# Completing a square for each off-diagonal term: one N–F σ bond and two unpaired electrons of NF at 1.85 Å

NF, with its nuclei 1.85 Å apart along z. We keep 4 electrons in 4 localized ROHF/cc-pVTZ orbitals of the triplet, and freeze the other 12. Filled in the mean field: 1 = σ(N–F). Half filled: 2 = px(N), 3 = py(N). Empty: 4 = σ*(N–F). Only the repulsion integrals that round to at least 40 millihartree in size are kept, and the mean field of the others is included in h.

H = Σ h_pq E_pq + ½ Σ (pq|rs) (E_pq E_rs − δ_qr E_ps), where E_pq = a†_p↑ a_q↑ + a†_p↓ a_q↓. It is defined by these rounded integrals, in units of 10 millihartree, with h_pq = h_qp and (pq|rs) = (qp|rs) = (rs|pq). Any others are zero.
h11 = −211, h22 = −210, h33 = −210, h44 = −200, h14 = −18
(11|11) = 68, (11|22) = 40, (11|33) = 40, (11|44) = 55, (22|22) = 74, (22|33) = 67, (22|44) = 57, (33|33) = 74, (33|44) = 57, (44|44) = 62
(14|14) = 20, (23|23) = 4
(11|14) = −13, (22|14) = 16, (33|14) = 16, (44|14) = 4

Proved bounds are rounded outwards, the gaps between them come from the printed numbers, and a number after “at most” is rounded up. Means, estimates and other approximate numbers below are rounded one at a time, so a list of them can miss its exact total in the last digit, and one that shows as zero may just be small. The bounds and gains that are used to compare choices come from unrounded coefficients, so a proof with rounded ones can differ from them. Choices that are combined are tuned again together, so their gains do not simply add.

The aim is to bound the lowest energy E with three up and one down electron from below, by using the Cauchy–Schwarz inequality to trade every term that moves electrons for terms that only count them.

## A trial state

H is small enough to diagonalize numerically, so we use the ground state and its energy to choose a short trial state, allowing up to nine configurations and 30 determinants in all. For an upper bound, mix these configurations, where |2↑↑0⟩ means a†_1↑ a†_1↓ a†_2↑ a†_3↑ acting on the vacuum, and so on:
φ1 = |2↑↑0⟩
φ2 = |0↑↑2⟩
φ3 = |↑↑↑↓⟩ − |↓↑↑↑⟩
The determinant |2↑↑0⟩ has the energy −2·211 − 210 − 210 + 68 + 2·40 + 2·40 + 67 − 4 = −551. By the Slater–Condon rules, the lower triangle of ⟨φi|H + 551|φj⟩ is
φ1: 0
φ2: 20, 84
φ3: 2, 36, 104
Take ψ = 50 φ1 − 12 φ2 + 3 φ3. Then ⟨ψ|H + 551|ψ⟩ = −12960 and ⟨ψ|ψ⟩ = 2662, so E ≤ −551 − 12960/2662 ≤ −555.86.

## The terms to pay for

Write a1 = a_1↑ and b1 = a_1↓, x1 = a1†a1 and y1 = b1†b1 for their occupations, x1′ = 1 − x1, and so on. Let D be the part of H that is diagonal in these occupations. Measured from −551, D has the values
|2↑↑0⟩ 0, |2↑0↑⟩ 14, |20↑↑⟩ 14, |↑↓↑↑⟩ 16, |↑↑↓↑⟩ 16, |↑20↑⟩ 23, |↑02↑⟩ 23, |↓↑↑↑⟩ 32, |↑↑↑↓⟩ 32, |↑2↑0⟩ 34, |↑↑20⟩ 34, |↑↑02⟩ 36, |↑0↑2⟩ 36, |0↑↑2⟩ 84, |02↑↑⟩ 96, |0↑2↑⟩ 96

The amplitude of a single hop can depend on the other occupations. Wherever the hop can act, we can rewrite it by using x + x′ = 1 and the fixed numbers of electrons: the x′ add up to 1 and the y add up to 1. We choose the form whose pieces will be cheapest, which usually means factors that are rarely 1 in ψ:
a4†a1: −18 − 13 y1 + 16 x2 + 16 y2 + 16 x3 + 16 y3 + 4 y4 becomes y1 + 30 y2 + 30 y3 + 18 y4
b4†b1: −18 − 13 x1 + 16 x2 + 16 y2 + 16 x3 + 16 y3 + 4 x4 becomes 18 x1′ − 11 x2′ − 11 x3′ + x4′

The rest of H is then Σ t (X + X†), with these terms.

| term | X | t | 2t ⟨X⟩ in ψ |
| --- | --- | --- | --- |
| 1 | a1†b4†b1a4 | 20 | 0.14 |
| 2 | a2†b3†b2a3 | 4 | 0.00 |
| 3 | a3†b3†b2a2 | 4 | 0.00 |
| 4 | a4†b4†b1a1 | 20 | −9.02 |
| 5 | y1a4†a1 | 1 | 0.11 |
| 6 | y2a4†a1 | 30 | 0.00 |
| 7 | y3a4†a1 | 30 | 0.00 |
| 8 | y4a4†a1 | 18 | −0.49 |
| 9 | x1′b4†b1 | 18 | −0.49 |
| 10 | x2′b4†b1 | −11 | 0.00 |
| 11 | x3′b4†b1 | −11 | 0.00 |
| 12 | x4′b4†b1 | 1 | 0.11 |

## Choosing how to factor each term

If X = ±A†B, and α and β are positive with αβ ≥ t², then
α A†A + β B†B + t (X + X†) = (αA ± tB)†(αA ± tB)/α + (β − t²/α) B†B ≥ 0.
So the term can be traded for −α A†A − β B†B, which is diagonal. In a state where these two have the means p and q, the best ratio is α/β = q/p, and the trade costs 2|t| √(pq). We want the factoring with the smallest pq, among those with at most two fermion operators in each factor. To estimate p and q, use ψ, adding 0.001 to the probability of every determinant, without normalizing again, so that none is free.

Term 1, a1†b4†b1a4:
(b4a1)†(b1a4): ⟨x1y4⟩ ≈ 0.0064 and ⟨x4y1⟩ ≈ 0.0064, which costs about 0.26
−(b1†a1)†(b4†a4): ⟨x1y1′⟩ ≈ 0.0124 and ⟨x4y4′⟩ ≈ 0.0124, which costs about 0.50
(a4†a1)†(b4†b1): ⟨x1x4′⟩ ≈ 0.9465 and ⟨y1y4′⟩ ≈ 0.9465, which costs about 37.86
(b1†b4)†(a1†a4): ⟨y1′y4⟩ ≈ 0.0615 and ⟨x1′x4⟩ ≈ 0.0615, which costs about 2.46
−(a4†b4)†(a1†b1): ⟨x4′y4⟩ ≈ 0.0044 and ⟨x1′y1⟩ ≈ 0.0044, which costs about 0.18
(a4†b1†)†(a1†b4†): ⟨x4′y1′⟩ ≈ 0.0064 and ⟨x1′y4′⟩ ≈ 0.0064, which costs about 0.26
Take −(a4†b4)†(a1†b1).

Term 4, a4†b4†b1a1:
(b4a4)†(b1a1): ⟨x4y4⟩ ≈ 0.0571 and ⟨x1y1⟩ ≈ 0.9421, which costs about 9.28
−(b1†a4)†(b4†a1): ⟨x4y1′⟩ ≈ 0.063 and ⟨x1y4′⟩ ≈ 0.948, which costs about 9.78
(a1†a4)†(b4†b1): ⟨x1′x4⟩ ≈ 0.0615 and ⟨y1y4′⟩ ≈ 0.9465, which costs about 9.65
(b1†b4)†(a4†a1): ⟨y1′y4⟩ ≈ 0.0615 and ⟨x1x4′⟩ ≈ 0.9465, which costs about 9.65
−(a1†b4)†(a4†b1): ⟨x1′y4⟩ ≈ 0.055 and ⟨x4′y1⟩ ≈ 0.940, which costs about 9.10
(a1†b1†)†(a4†b4†): ⟨x1′y1′⟩ ≈ 0.0571 and ⟨x4′y4′⟩ ≈ 0.9421, which costs about 9.28
Take −(a1†b4)†(a4†b1).

Term 6, y2a4†a1:
(b2a4)†(b2a1): ⟨x4y2⟩ ≈ 0.003 and ⟨x1y2⟩ ≈ 0.003, which costs about 0.18
−(a1†b2)†(a4†b2): ⟨x1′y2⟩ ≈ 0.001 and ⟨x4′y2⟩ ≈ 0.001, which costs about 0.06
(y2)†(a4†a1): ⟨y2⟩ ≈ 0.004 and ⟨x1x4′⟩ ≈ 0.947, which costs about 3.69
(a1†a4)†(y2): ⟨x1′x4⟩ ≈ 0.061 and ⟨y2⟩ ≈ 0.004, which costs about 0.94
Take −(a1†b2)†(a4†b2).

Term 8, y4a4†a1:
(b4a4)†(b4a1): ⟨x4y4⟩ ≈ 0.0571 and ⟨x1y4⟩ ≈ 0.0064, which costs about 0.69
−(a1†b4)†(a4†b4): ⟨x1′y4⟩ ≈ 0.0551 and ⟨x4′y4⟩ ≈ 0.0044, which costs about 0.56
(y4)†(a4†a1): ⟨y4⟩ ≈ 0.06148 and ⟨x1x4′⟩ ≈ 0.94652, which costs about 8.68
(a1†a4)†(y4): ⟨x1′x4⟩ ≈ 0.0615 and ⟨y4⟩ ≈ 0.0615, which costs about 2.21
Take −(a1†b4)†(a4†b4).

## Balancing the squares

Factor the other terms by the same rule. The bound will be the lowest value of what is left of D, so no determinant may be lowered too far. Each proof is tuned with a small margin for rounding and a slight preference for small α and β, which can lower its bound a little. With the ratios that suit ψ, |↓↑↑↑⟩ would be left at about −66.5. Shifting the ratios numerically, to make the lowest value as high as possible, gives these.

| term | t | X | α A†A | β B†B | slack in ψ |
| --- | --- | --- | --- | --- | --- |
| 1 | 20 | −(a4†b4)†(a1†b1) | 20 x4′y4 | 20 x1′y1 | 0.27 |
| 2 | 4 | −(a3†b3)†(a2†b2) | 4 x3′y3 | 4 x2′y2 | 0.00 |
| 3 | 4 | −(a2†b3)†(a3†b2) | 4 x2′y3 | 4 x3′y2 | 0.00 |
| 4 | 20 | −(a1†b4)†(a4†b1) | 54.5 x1′y4 | 7.34 x4′y1 | 0.83 |
| 5 | 1 | −(a1†b1)†(a4†b1) | 2.6 x1′y1 | 0.39 x4′y1 | 0.49 |
| 6 | 30 | −(a1†b2)†(a4†b2) | 30 x1′y2 | 30 x4′y2 | 0.00 |
| 7 | 30 | −(a1†b3)†(a4†b3) | 30 x1′y3 | 30 x4′y3 | 0.00 |
| 8 | 18 | −(a1†b4)†(a4†b4) | 18.6 x1′y4 | 17.42 x4′y4 | 0.58 |
| 9 | 18 | (a1†b4)†(a1†b1) | 18.6 x1′y4 | 17.42 x1′y1 | 0.58 |
| 10 | −11 | (a2†b4)†(a2†b1) | 11 x2′y4 | 11 x2′y1 | 0.00 |
| 11 | −11 | (a3†b4)†(a3†b1) | 11 x3′y4 | 11 x3′y1 | 0.00 |
| 12 | 1 | (a4†b4)†(a4†b1) | 2.6 x4′y4 | 0.39 x4′y1 | 0.49 |

What is left of D is
|2↑↑0⟩ −8.12, |2↑0↑⟩ 3, |20↑↑⟩ 3, |↑↓↑↑⟩ 12, |↑↑↓↑⟩ 12, |↑20↑⟩ 19, |↑02↑⟩ 19, |↓↑↑↑⟩ −8.02, |↑↑↑↓⟩ −8.02, |↑2↑0⟩ 4, |↑↑20⟩ 4, |↑↑02⟩ 25, |↑0↑2⟩ 25, |0↑↑2⟩ −7.7, |02↑↑⟩ 66, |0↑2↑⟩ 66
Its lowest value gives E ≥ −551 − 8.12 = −559.12. That is at most 3.26 below the upper bound. The slacks in the table account for 3.24, and determinants that are left above the lowest for 0.02.

## Looking for better squares

No ratios can do much better with these squares, because they can't rule out a mixture of determinants with about these probabilities, in which the terms lower the energy by as much as the squares allow:
|2↑↑0⟩ 0.705, |↓↑↑↑⟩ 0.100, |↑↑↑↓⟩ 0.100, |0↑↑2⟩ 0.094
These are rounded, and any under 0.000001 are left out, so they may not add up to exactly 1.

A new square can help only if it rules that mixture out.
- Another factoring can help only if its pq is smaller for the mixture.
- Putting 1 = a†a + aa† between A† and B, for any spin orbital, gives factors with one more fermion operator, which lower fewer determinants.
- A square of two products lets its term lower the energy, whatever its sign in ψ. If the term doesn't really lower the energy, add a third product that cancels the other two on ψ. Its cross terms change other terms' coefficients.

For each term, we scan all the other factorings, and all the ways to insert 1 just once in its present factoring, to find which cost least for the mixture. We also scan the terms' factors for a third product that cancels well. The candidates are the most promising few of each kind, judged by their costs and by the terms' signs in ψ.

With the best unrounded ratios, the squares so far give about −559.05. Here are the candidates that the scan picks, with costs from the unrounded probabilities, and each with the rise from that when all the ratios are balanced again (computed, not proved).
1. Factor some of term 1 as (b4a1)†(b1a4). Its cost for the mixture goes from 4.02 to 4.02. Rise: 0.00.
2. Square a4†b4 − a1†b1 − 0.5 a1†b4 for term 1. That term's full cost for the mixture is 4.02, and it contributes 0.14 in ψ. Rise: 2.30.
3. Factor some of term 2 as (b3a2)†(b2a3). Its cost for the mixture goes from 0.00 to 0.00. Rise: 0.00.
4. Square a1†b4 − a4†b4 − 0.18 a4†b1 for term 8. That term's full cost for the mixture is 3.50, and it contributes −0.49 in ψ. Rise: 0.90.
5. Square a1†b4 + a1†b1 − 0.18 a4†b1 for term 9. That term's full cost for the mixture is 3.50, and it contributes −0.49 in ψ. Rise: 0.90.
We add them in turn, largest rise first, and keep up to four that each gain more than 0.03 plus 6% of the gap to the upper bound, both alone and on top of those already kept. If together they close less than 15% of that gap, we keep none.
Take candidates 2, 4 and 5, for a bound of about −555.88.

We scan again, and try two candidates, but none raises the bound by as much as 0.01 (computed, not proved).

## The improved proof

With |A|² = A†A, subtract
20|a4†b4 − a1†b1 − 0.5 a1†b4|², which takes 20 x4′y4 + 20 x1′y1 + 5 x1′y4 from D
5.6|a1†b4 − a4†b4 − 0.18 a4†b1|², which takes 5.6 x1′y4 + 5.6 x4′y4 + 0.18144 x4′y1 from D
5.6|a1†b4 + a1†b1 − 0.18 a4†b1|², which takes 5.6 x1′y4 + 5.6 x1′y1 + 0.18144 x4′y1 from D
That leaves t = 0 for term 1, t = 17.984 for term 4, t = −0.008 for term 5, t = 2.4 for term 8, t = 2.4 for term 9 and t = −0.008 for term 12.

| term | t | X | α A†A | β B†B | slack in ψ |
| --- | --- | --- | --- | --- | --- |
| 2 | 4 | −(a3†b3)†(a2†b2) | 4 x3′y3 | 4 x2′y2 | 0.00 |
| 3 | 4 | −(a2†b3)†(a3†b2) | 4 x2′y3 | 4 x3′y2 | 0.00 |
| 4 | 17.984 | −(a1†b4)†(a4†b1) | 71.3 x1′y4 | 4.54 x4′y1 | 0.01 |
| 5 | −0.008 | −(a1†b1)†(a4†b1) | 0.14 x1′y1 | 0.01 x4′y1 | 0.01 |
| 6 | 30 | −(a1†b2)†(a4†b2) | 30 x1′y2 | 30 x4′y2 | 0.00 |
| 7 | 30 | −(a1†b3)†(a4†b3) | 30 x1′y3 | 30 x4′y3 | 0.00 |
| 8 | 2.4 | −(a1†b4)†(a4†b4) | 0.53 x1′y4 | 11 x4′y4 | 0.00 |
| 9 | 2.4 | (a1†b4)†(a1†b1) | 0.53 x1′y4 | 11 x1′y1 | 0.00 |
| 10 | −11 | (a2†b4)†(a2†b1) | 11 x2′y4 | 11 x2′y1 | 0.00 |
| 11 | −11 | (a3†b4)†(a3†b1) | 11 x3′y4 | 11 x3′y1 | 0.00 |
| 12 | −0.008 | (a4†b4)†(a4†b1) | 0.14 x4′y4 | 0.01 x4′y1 | 0.01 |

What is left of D is
|2↑↑0⟩ −4.92288, |2↑0↑⟩ 3, |20↑↑⟩ 3, |↑↓↑↑⟩ 12, |↑↑↓↑⟩ 12, |↑20↑⟩ 19, |↑02↑⟩ 19, |↓↑↑↑⟩ −4.74, |↑↑↑↓⟩ −4.74, |↑2↑0⟩ 4, |↑↑20⟩ 4, |↑↑02⟩ 25, |↑0↑2⟩ 25, |0↑↑2⟩ −4.56, |02↑↑⟩ 66, |0↑2↑⟩ 66
Its lowest value gives E ≥ −551 − 4.92288 = −555.92288. That is at most 0.07 below the upper bound. The slacks in the table account for 0.03, the squares of three products for 0.00, and determinants that are left above the lowest for 0.02. Rounding accounts for the remaining 0.02.

## Result

So, rounding outwards, −555.93 ≤ E ≤ −555.86 is proved for this Hamiltonian. The window is 0.07 wide (about 0.70 millihartree), against the 4.86 by which the upper bound lies below the lowest determinant. Diagonalizing in floating point gives E ≈ −555.88, which isn't part of the proof.

# The same method for the out-of-plane π electrons of the molecule N#[C][GaH][OH] with its Ga–H5 bond stretched to 1.70 Å

The molecule CH₂GaNO (SMILES N#[C][GaH][OH]), with its Ga–H5 bond stretched from 1.53 to 1.70 Å. Bond lengths in Å: N–C 1.15. We keep 4 electrons in 4 atom-centred combinations of RHF/def2-SVP orbitals, and freeze the other 50. They are 1 = p(N), 2 = p(C), 3 = p(Ga), 4 = p(O). Only the Coulomb integrals (pp|qq) are kept, and the mean field of the others is included in h. Off-diagonal elements of h that are smaller than 20 millihartree are dropped.

H = Σ h_pq E_pq + ½ Σ (pq|rs) (E_pq E_rs − δ_qr E_ps), where E_pq = a†_p↑ a_q↑ + a†_p↓ a_q↓. It is defined by these rounded integrals, in units of 5 millihartree, with h_pq = h_qp and (pq|rs) = (qp|rs) = (rs|pq). Any others are zero.
h11 = −221, h22 = −218, h33 = −164, h44 = −304, h12 = −40, h23 = −16, h34 = −17
(11|11) = 150, (11|22) = 77, (11|33) = 31, (11|44) = 25, (22|22) = 127, (22|33) = 44, (22|44) = 32, (33|33) = 65, (33|44) = 50, (44|44) = 153

The aim is to bound the lowest energy E with two up and two down electrons from below, by using the Cauchy–Schwarz inequality to trade every term that moves electrons for terms that only count them.

## A trial state

H is small enough to diagonalize numerically, so we use the ground state and its energy to choose a short trial state, allowing up to nine configurations and 30 determinants in all. For an upper bound, mix these configurations, where |↑↓02⟩ means a†_1↑ a†_2↓ a†_4↑ a†_4↓ acting on the vacuum, and so on:
φ1 = |↑↓02⟩ − |↓↑02⟩
φ2 = |2002⟩
φ3 = |0202⟩
φ4 = |↑↓↑↓⟩ − |↑↓↓↑⟩ − |↓↑↑↓⟩ + |↓↑↓↑⟩
φ5 = |20↑↓⟩ − |20↓↑⟩
φ6 = |02↑↓⟩ − |02↓↑⟩
φ7 = |↑0↓2⟩ − |↓0↑2⟩
φ8 = |0↑↓2⟩ − |0↓↑2⟩
φ9 = |↑02↓⟩ − |↓02↑⟩
The determinant |↑↓02⟩ has the energy −221 − 218 − 2·304 + 153 + 77 + 2·25 + 2·32 = −703. By the Slater–Condon rules, the lower triangle of ⟨φi|H + 703|φj⟩ is
φ1: 0
φ2: −80, 56
φ3: −80, 0, 67
φ4: −68, 0, 0, 220
φ5: 0, −34, 0, −160, 210
φ6: 0, 0, −34, −160, 0, 256
φ7: −32, 0, 0, 0, 0, 0, 88
φ8: 0, 0, −32, 0, 0, 0, −80, 148
φ9: 0, 0, 0, 32, 0, 0, 34, 0, 204
Take ψ = 100 φ1 + 70 φ2 + 67 φ3 + 26 φ4 + 19 φ5 + 16 φ6 + 20 φ7 + 13 φ8 − 4 φ9. Then ⟨ψ|H + 703|ψ⟩ = −2308871 and ⟨ψ|ψ⟩ = 34497, so E ≤ −703 − 2308871/34497 ≤ −769.92.

## The terms to pay for

The ground state can be taken even or odd under reversing all spins. Then a term and its mirror image have the same mean, so we add their coefficients, and we average over each determinant and its mirror image. Measured from −703, D has the values
|↑↓02⟩ 0, |↑0↓2⟩ 44, |↑↓↓↑⟩ 55, |↑↓↑↓⟩ 55, |↑↑↓↓⟩ 55, |2002⟩ 56, |0202⟩ 67, |0↑↓2⟩ 74, |↑02↓⟩ 102, |20↑↓⟩ 105, |↑20↓⟩ 112, |2↑0↓⟩ 125, |02↑↓⟩ 128, |0↑2↓⟩ 138, |0022⟩ 185, |↑↓20⟩ 228, |2020⟩ 272, |↑2↓0⟩ 282, |2↑↓0⟩ 289, |0220⟩ 307, |2200⟩ 410

The amplitude of a single hop can depend on the other occupations. Wherever the hop can act, we can rewrite it by using x + x′ = 1 and the fixed numbers of electrons: the x add up to 2 and the y add up to 2. We choose the form whose pieces will be cheapest, which usually means factors that are rarely 1 in ψ:
a2†a1: −80 becomes −80 y1′ − 80 y1
a3†a2: −32 becomes −32 x1′ − 32 x1
a4†a3: −34 becomes −34 x1′ − 34 x1

The rest of H is then Σ t (X + X†), with these terms.

| term | X | t | 2t ⟨X⟩ in ψ |
| --- | --- | --- | --- |
| 1 | y1a2†a1 | −80 | −37.05 |
| 2 | y1′a2†a1 | −80 | −36.14 |
| 3 | x1a3†a2 | −32 | 0.00 |
| 4 | x1′a3†a2 | −32 | −5.52 |
| 5 | x1a4†a3 | −34 | −7.90 |
| 6 | x1′a4†a3 | −34 | −7.24 |

## Choosing how to factor each term

Term 1, y1a2†a1:
(b1a2)†(b1a1): ⟨x2y1⟩ ≈ 0.338 and ⟨x1y1⟩ ≈ 0.172, which costs about 38.58
−(a1†b1)†(a2†b1): ⟨x1′y1⟩ ≈ 0.3501 and ⟨x2′y1⟩ ≈ 0.1840, which costs about 40.61
(y1)†(a2†a1): ⟨y1⟩ ≈ 0.5221 and ⟨x1x2′⟩ ≈ 0.5161, which costs about 83.05
(a1†a2)†(y1): ⟨x1′x2⟩ ≈ 0.490940 and ⟨y1⟩ ≈ 0.522102, which costs about 81.01
Take (b1a2)†(b1a1).

Term 2, y1′a2†a1:
(b1†a2)†(b1†a1): ⟨x2y1′⟩ ≈ 0.159 and ⟨x1y1′⟩ ≈ 0.350, which costs about 37.74
−(a1†b1†)†(a2†b1†): ⟨x1′y1′⟩ ≈ 0.1638 and ⟨x2′y1′⟩ ≈ 0.3550, which costs about 38.58
(y1′)†(a2†a1): ⟨y1′⟩ ≈ 0.514 and ⟨x1x2′⟩ ≈ 0.516, which costs about 82.40
(a1†a2)†(y1′): ⟨x1′x2⟩ ≈ 0.49094 and ⟨y1′⟩ ≈ 0.51390, which costs about 80.37
Take (b1†a2)†(b1†a1).

Term 3, x1a3†a2:
(a3a1)†(a2a1): ⟨x1x3⟩ ≈ 0.037 and ⟨x1x2⟩ ≈ 0.006, which costs about 0.95
−(a2†a1)†(a3†a1): ⟨x1x2′⟩ ≈ 0.5161 and ⟨x1x3′⟩ ≈ 0.4856, which costs about 32.04
(x1)†(a3†a2): ⟨x1⟩ ≈ 0.522 and ⟨x2x3′⟩ ≈ 0.464, which costs about 31.50
(a2†a3)†(x1): ⟨x2′x3⟩ ≈ 0.0595 and ⟨x1⟩ ≈ 0.5221, which costs about 11.28
Take (a3a1)†(a2a1).

Term 5, x1a4†a3:
(a4a1)†(a3a1): ⟨x1x4⟩ ≈ 0.4796 and ⟨x1x3⟩ ≈ 0.0365, which costs about 9.00
−(a3†a1)†(a4†a1): ⟨x1x3′⟩ ≈ 0.4856 and ⟨x1x4′⟩ ≈ 0.0425, which costs about 9.77
(x1)†(a4†a3): ⟨x1⟩ ≈ 0.52210 and ⟨x3x4′⟩ ≈ 0.06954, which costs about 12.96
(a3†a4)†(x1): ⟨x3′x4⟩ ≈ 0.9375 and ⟨x1⟩ ≈ 0.5221, which costs about 47.57
Take (a4a1)†(a3a1).

## Balancing the squares

Factor the other terms by the same rule. With the ratios that suit ψ, |↑↑↓↓⟩ would be left at about −142.3. Shifting the ratios numerically, to make the lowest value as high as possible, gives these.

| term | t | X | α A†A | β B†B | slack in ψ |
| --- | --- | --- | --- | --- | --- |
| 1 | −80 | (b1a2)†(b1a1) | 55.66 x2y1 | 115 x1y1 | 0.01 |
| 2 | −80 | (b1†a2)†(b1†a1) | 116 x2y1′ | 55.18 x1y1′ | 0.07 |
| 3 | −32 | (a3a1)†(a2a1) | 37.4 x1x3 | 27.38 x1x2 | 1.14 |
| 4 | −32 | −(a1†a2†)†(a1†a3†) | 61.3 x1′x2′ | 16.71 x1′x3′ | 3.07 |
| 5 | −34 | (a4a1)†(a3a1) | 15 x1x4 | 77.1 x1x3 | 1.55 |
| 6 | −34 | −(a1†a3†)†(a1†a4†) | 8.63 x1′x3′ | 134 x1′x4′ | 0.28 |

What is left of D is
|↑↓02⟩ −75.59, |↑0↓2⟩ −21.74, |↑↓↓↑⟩ −74.92, |↑↓↑↓⟩ −70.34, |↑↑↓↓⟩ −74.93, |2002⟩ −74, |0202⟩ −74.34, |0↑↓2⟩ −27.32, |↑02↓⟩ −13.49, |20↑↓⟩ −74.75, |↑20↓⟩ −27.78, |2↑0↓⟩ −39.02, |02↑↓⟩ −67.67, |0↑2↓⟩ −17.65, |0022⟩ 123.7, |↑↓20⟩ 48.33, |2020⟩ 42.5, |↑2↓0⟩ 87.89, |2↑↓0⟩ 75.23, |0220⟩ 57, |2200⟩ 211.96
Its lowest value gives E ≥ −703 − 75.59 = −778.59. That is at most 8.67 below the upper bound. The slacks in the table account for 6.12, and determinants that are left above the lowest for 2.54. Rounding accounts for the remaining 0.01.

## Looking for better squares

No ratios can do much better with these squares, because they can't rule out a mixture of determinants with about these probabilities, each including its mirror image, in which the terms lower the energy by as much as the squares allow:
|↑↓02⟩ 0.538, |↑↓↓↑⟩ 0.045, |↑↑↓↓⟩ 0.192, |0202⟩ 0.085, |20↑↓⟩ 0.140
These are rounded, and any under 0.000001 are left out, so they may not add up to exactly 1.

With the best unrounded ratios, the squares so far give about −778.20. Here are the candidates that the scan picks, with costs from the unrounded probabilities, and each with the rise from that when all the ratios are balanced again (computed, not proved).
1. Insert y3 + y3′ in term 1, for (b3b1a2)†(b3b1a1) + (b3†b1a2)†(b3†b1a1). Its cost for the mixture goes from 32.32 to 22.85. Rise: 0.54.
2. Factor some of term 2 as −(a1†b1†)†(a2†b1†). Its cost for the mixture goes from 42.40 to 25.19. Rise: 3.79.
3. Insert x1 + x1′ in term 2, for −(a1†b1†a2)†(x1b1†). Its cost for the mixture goes from 42.40 to 29.05. Rise: 5.72.
4. Factor some of term 4 as (a1†a3)†(a1†a2). Its cost for the mixture goes from 11.81 to 13.52. Rise: 0.00.
5. Insert y4 + y4′ in term 4, for −(a1†a2†b4)†(a1†a3†b4) − (a1†a2†b4†)†(a1†a3†b4†). Its cost for the mixture goes from 11.81 to 0.00. Rise: 4.61.
Take candidates 3 and 5, for a bound of about −771.85.

What can't be ruled out now is a mixture of determinants with about these probabilities, each including its mirror image, in which the terms lower the energy by as much as the squares allow:
|↑↓02⟩ 0.598, |↑↓↓↑⟩ 0.065, |2002⟩ 0.052, |0202⟩ 0.127, |0↑↓2⟩ 0.041, |20↑↓⟩ 0.105, |2↑0↓⟩ 0.012
These are rounded, and any under 0.000001 are left out, so they may not add up to exactly 1.

With the best unrounded ratios, the squares so far give about −771.85. Here are the candidates that the scan picks, with costs from the unrounded probabilities, and each with the rise from that when all the ratios are balanced again (computed, not proved).
1. Factor some of term 1 as −(a1†b1)†(a2†b1). Its cost for the mixture goes from 38.21 to 37.16. Rise: 0.06.
2. Insert y4 + y4′ in term 1, for (b4b1a2)†(b4b1a1) + (b4†b1a2)†(b4†b1a1). Its cost for the mixture goes from 38.21 to 30.87. Rise: 0.30.
3. Factor some of term 2 as (b1†a2)†(b1†a1). Its cost for the mixture goes from 35.41 to 35.41. Rise: 0.00.
4. Insert y2 + y2′ in term 5, for (b2a4a1)†(b2a3a1) + (b2†a4a1)†(b2†a3a1). Its cost for the mixture goes from 10.35 to 5.02. Rise: 0.29.
5. Insert y1 + y1′ in term 6, for −(a1†a3†b1)†(a1†a4†b1) − (a1†a3†b1†)†(a1†a4†b1†). Its cost for the mixture goes from 8.20 to 6.71. Rise: 0.09.
Take candidate 2, for a bound of about −771.55.

We allow only two rounds, so we stop here.

## The improved proof

| term | t | X | α A†A | β B†B | slack in ψ |
| --- | --- | --- | --- | --- | --- |
| 1 | −80 | (b4b1a2)†(b4b1a1) | 56.64 x2y1y4 | 113 x1y1y4 | 0.00 |
| 1 | −80 | (b4†b1a2)†(b4†b1a1) | 59.82 x2y1y4′ | 107 x1y1y4′ | 0.00 |
| 2 | −80 | −(a1†b1†a2)†(x1b1†) | 119 x1′x2y1′ | 53.79 x1y1′ | 0.04 |
| 3 | −32 | (a3a1)†(a2a1) | 10.51 x1x3 | 97.5 x1x2 | 0.32 |
| 4 | −32 | −(a1†a2†b4)†(a1†a3†b4) | 149 x1′x2′y4 | 6.88 x1′x3′y4 | 0.05 |
| 4 | −32 | −(a1†a2†b4†)†(a1†a3†b4†) | 95.7 x1′x2′y4′ | 10.71 x1′x3′y4′ | 0.14 |
| 5 | −34 | (a4a1)†(a3a1) | 11.23 x1x4 | 103 x1x3 | 0.56 |
| 6 | −34 | −(a1†a3†)†(a1†a4†) | 9.25 x1′x3′ | 125 x1′x4′ | 0.32 |

What is left of D is
|↑↓02⟩ −68.895, |↑0↓2⟩ −63.01, |↑↓↓↑⟩ −68.33, |↑↓↑↓⟩ −68.54, |↑↑↓↓⟩ −68.495, |2002⟩ −68.23, |0202⟩ −68.13, |0↑↓2⟩ −68.065, |↑02↓⟩ −29.5, |20↑↓⟩ −67.37, |↑20↓⟩ −3.535, |2↑0↓⟩ −67.685, |02↑↓⟩ −63.48, |0↑2↓⟩ −31.85, |0022⟩ 36, |↑↓20⟩ 51.94, |2020⟩ 51.49, |↑2↓0⟩ 113.945, |2↑↓0⟩ 46.585, |0220⟩ 63, |2200⟩ 145.68
Its lowest value gives E ≥ −703 − 68.895 = −771.895. That is at most 1.98 below the upper bound. The slacks in the table account for 1.43, and determinants that are left above the lowest for 0.52. Rounding accounts for the remaining 0.03.

## Result

So, rounding outwards, −771.90 ≤ E ≤ −769.92 is proved for this Hamiltonian. The window is 1.98 wide (about 9.9 millihartree), against the 66.92 by which the upper bound lies below the lowest determinant. Diagonalizing in floating point gives E ≈ −770.51, which isn't part of the proof.